Two strictly correlated electrons in a dot of 16 squares

In the continuous plane, the density ρ is constant on unit squares, listed with their lowest corners: A (1,0) 0.1, B (2,0) 0.1, C (0,1) 0.1, D (1,1) 0.1, E (2,1) 0.1, F (3,1) 0.1, G (0,2) 0.1, H (1,2) 0.1, J (2,2) 0.1, K (3,2) 0.1, L (0,3) 0.1, M (1,3) 0.1, P (2,3) 0.2, Q (3,3) 0.2, R (1,4) 0.2, Y (2,4) 0.2. Pairs at distance d repel with w = 1/d. V is the least mean repulsion of any plan, a joint distribution of the 2 positions with density ρ.

Bounds on V are rounded outwards (lower ones down, upper ones up). Gaps come from the printed numbers.

With ∫rρ = (4.2, 5.6) and ∫r²ρ ≈ 29.933, the mean d² of a pair is at most 2(29.933 − 49/2) ≈ 10.87, which would need a fixed centre of mass. As w is falling and convex in d², V ≥ 0.303.

A plan on cell centres becomes a continuous one, with the same distances, when all particles slide together across their cells. This one gives V ≤ 0.344:
probability | cells | d² | repulsion, rounded
0.1 | AP | 10 | 0.316
0.1 | BY | 16 | 0.250
0.1 | CP | 8 | 0.354
0.1 | DY | 10 | 0.316
0.1 | ER | 10 | 0.316
0.1 | FM | 8 | 0.354
0.1 | GQ | 10 | 0.316
0.1 | HQ | 5 | 0.447
0.1 | JR | 5 | 0.447
0.1 | KL | 10 | 0.316

For a lower bound, take any plan and round each coordinate up or down at random, independently and without bias, to a mesh of spacing h. That adds a variance of h²/6 on average, so if w″ ≤ κ the repulsion rises by at most κh²/6 for each pair and axis, or κh²/3 in all. Lowering 1/d to (3c² − d²)/(2c³) for d < c makes κ = 2/c³. Whatever the plan, each cell's weight goes equally to its corners, giving node occupations m. So for any potential u on the nodes, the rounded plan costs at least the mesh bound, Σmu + min(repulsion − Σu), minimized over all their configurations. For h = 1 and c = 3.1, with an optimal u rounded:
y = 0, x = 1, 2, 3: m = 0.025, 0.05, 0.025; u = 0, 0.01, 0.002
y = 1, x = 0, 1, 2, 3, 4: m = 0.025, 0.075, 0.1, 0.075, 0.025; u = 0.004, 0.054, 0.093, 0.076, 0.034
y = 2, x = 0, 1, 2, 3, 4: m = 0.05, 0.1, 0.1, 0.1, 0.05; u = 0.042, 0.126, 0.175, 0.148, 0.076
y = 3, x = 0, 1, 2, 3, 4: m = 0.05, 0.1, 0.125, 0.15, 0.075; u = 0.059, 0.143, 0.193, 0.177, 0.093
y = 4, x = 0, 1, 2, 3, 4: m = 0.025, 0.1, 0.175, 0.15, 0.05; u = 0.032, 0.104, 0.143, 0.126, 0.054
y = 5, x = 1, 2, 3: m = 0.05, 0.1, 0.05; u = 0.032, 0.06, 0.044
Rounded down, Σmu is 0.2138 and the minimum is 0.0963, with particles at (0, 1) and (3, 3).

Finer meshes, with upper bounds from sliding plans across cells of side h (the best of which stands for V in gap/V), give
h | nodes | c | mesh bound | κh²/3, rounded up | V ≥ | V ≤ | gap/V | time
1 | 26 | 3.1 | 0.310 | 0.023 | 0.287 | 0.344 | 17% | 0.02 s
1/2 | 83 | 2.9 | 0.3201 | 0.0069 | 0.3132 | 0.3316 | 5.6% | 0.03 s
1/3 | 172 | 2.8 | 0.3229 | 0.0034 | 0.3195 | 0.3293 | 3.0% | 0.07 s
1/4 | 293 | 2.8 | 0.3233 | 0.0019 | 0.3214 | 0.3284 | 2.1% | 0.2 s
1/6 | 631 | 2.7 | 0.3248 | 0.0010 | 0.3238 | 0.3277 | 1.2% | 0.6 s
1/8 | 1097 | 2.6 | 0.32595 | 0.00060 | 0.32535 | 0.32751 | 0.66% | 2 s

Averages over the finest plan (uncertified):
one electron in | its partner's position | distance
A, around (1.5, 0.5) | (2.4, 3.6) | 3.2
B, around (2.5, 0.5) | (2.0, 3.7) | 3.3
C, around (0.5, 1.5) | (2.9, 3.5) | 3.1
D, around (1.5, 1.5) | (2.7, 4.4) | 3.1
E, around (2.5, 1.5) | (1.8, 4.6) | 3.2
F, around (3.5, 1.5) | (1.4, 3.8) | 3.1
G, around (0.5, 2.5) | (3.4, 3.4) | 3.0
H, around (1.5, 2.5) | (3.4, 4.0) | 2.7
J, around (2.5, 2.5) | (1.2, 4.1) | 2.8
K, around (3.5, 2.5) | (0.8, 3.6) | 3.0
L, around (0.5, 3.5) | (3.3, 2.7) | 3.0
M, around (1.5, 3.5) | (3.5, 1.4) | 3.1
P, around (2.5, 3.5) | (1.2, 0.8) | 3.2
Q, around (3.5, 3.5) | (0.8, 2.5) | 3.0
R, around (1.5, 4.5) | (2.8, 1.8) | 3.1
Y, around (2.5, 4.5) | (1.8, 1.6) | 3.1